Densest packings on the triangular bilayer that avoid given separations

The infinite triangular bilayer consists of the integer points (x, y, z) with z = 0 or 1, with metric R² = x² + xy + y² + z². Each site has an occupation n = 0 or 1. Pairs fall into symmetry classes, and no two particles may form a pair of an excluded class.

class | R² | example | pairs per site
1′ | 1 | (0,0,0) to (0,0,1), Δz = ±1 | 1/2
2 | 2 | (0,0,0) to (1,0,1) | 3
4 | 4 | (0,0,0) to (2,0,0), Δz = 0 | 3
6 | 7 | (0,0,0) to (2,1,0) | 6
7 | 8 | (0,0,0) to (2,1,1) | 6

Bound the greatest density θ of this hard-core gas, over all configurations, when the excluded classes are {1′, 4}, {1′, 2, 4}, {1′, 2, 4, 6} or {1′, 2, 4, 6, 7}.

An inequality that holds in every state of a small cluster can be averaged over all the cluster's symmetry images. That makes it a linear constraint on θ = ⟨n⟩ in any configuration, periodic or not. Below, a, b, c, … are the values on a cluster's sites, in order, and brackets give the classes of their pairs.

Excluding {1′, 4}.
On the pair a (0,0,0), b (0,0,1) [excluded], ⟨(1−a)(1−b)⟩ = 1 − 2θ ≥ 0. Hence θ ≤ 1/2.
On the equilateral triangle a (0,0,0), b (2,0,0), c (0,2,0) [all pairs excluded], only one particle fits, so 1 − 3θ ≥ 0. Hence θ ≤ 1/3.
With particles only where x − y + z ≡ 0 mod 3 (6-site cell), θ = 1/3 is attained.

Excluding {1′, 2, 4}.
On a (1,−1,0), b (0,0,0), c (1,0,0), d (2,0,0), e (−1,1,0), f (0,1,0), g (1,1,0), k (0,2,0), l (1,−1,1), m (0,0,1), o (1,0,1), p (2,0,1), r (−1,1,1), s (0,1,1), t (1,1,1), u (0,2,1), add these lines, whose means follow the arrows:
  −6(a + c + d + e + f + k + l + o + p + r + s + u) − 18(b + g + m + t) → −144θ
  3(bc + bf + cg + fg + mo + ms + ot + st) − 3(ac + cd + ef + fk + lo + op + rs + su) → 0, in a further class 1, with R² = 1
  6(ad + ek + lp + ru) − 3(af + ce + ck + df + ls + or + ou + ps) → 0, in a further class 3, with R² = 3
  8(bt + gm) − 2(as + cr + cu + ds + eo + fl + fp + ko) → 0, in a further class 4′, with R² = 4
  2(at + bp + bu + dm + et + gl + gr + km) − 4(ar + du + el + kp) → 0, in a further class 5, with R² = 5
Over 289 allowed states the least sum is −36, so 1 − 4θ ≥ 0. Hence θ ≤ 1/4.
With particles only where x − y + 4z ≡ 0, 1 mod 8 (16-site cell), θ = 1/4 is attained.

Excluding {1′, 2, 4, 6}.
On a (0,−2,0), b (2,−2,0), c (0,−1,0), d (1,−1,0), e (−2,0,0), f (−1,0,0), g (0,0,0), k (1,0,0), l (2,0,0), m (−1,1,0), o (0,1,0), p (−2,2,0), r (0,2,0), s (0,−2,1), t (2,−2,1), u (0,−1,1), v (1,−1,1), w (−2,0,1), β (−1,0,1), γ (0,0,1), ζ (1,0,1), η (2,0,1), κ (−1,1,1), ξ (0,1,1), π (−2,2,1), ρ (0,2,1), add:
  −(a + b + e + l + p + r + s + t + w + η + π + ρ) − 2(c + d + f + k + m + o + u + v + β + ζ + κ + ξ) − 14(g + γ) → −64θ
  2(cg + dg + fg + gk + gm + go + uγ + vγ + βγ + γζ + γκ + γξ) − 2(ac + bd + ef + kl + mp + or + su + tv + wβ + ζη + κπ + ξρ) → 0, in class 1
  aγ + bγ + eγ + gs + gt + gw + gη + gπ + gρ + lγ + pγ + rγ − (at + aw + bs + bη + es + eπ + lt + lρ + pw + pρ + rη + rπ) → 0, in class 5
Over 4,467 allowed states the least sum is −14, so 7 − 32θ ≥ 0. Hence θ ≤ 7/32.
With particles only at (0,0,0), (3,0,0), (1,1,0), (2,2,0), (−3,0,1), (4,1,1), (4,2,1), (0,3,1), with periods (5,−1,0), (1,4,0) (42-site cell), θ = 4/21, which is 19/672 short.

Excluding {1′, 2, 4, 6, 7}.
On a (3,0,0), b (0,1,0), c (1,3,0), d (3,0,1), e (0,1,1), f (1,3,1) [all pairs excluded], only one particle fits, so 1 − 6θ ≥ 0. Hence θ ≤ 1/6.
With particles only at (0,0,0), with periods (1,1,0), (−1,2,0) (6-site cell), θ = 1/6 is attained.

excluded classes | sites in the largest cluster that the bound uses | upper bound | packing's density | gap relative to that density
{1′, 4} | 3 | 1/3 | 1/3 | 0
{1′, 2, 4} | 16 | 1/4 | 1/4 | 0
{1′, 2, 4, 6} | 26 | 7/32 | 4/21 | 15%
{1′, 2, 4, 6, 7} | 6 | 1/6 | 1/6 | 0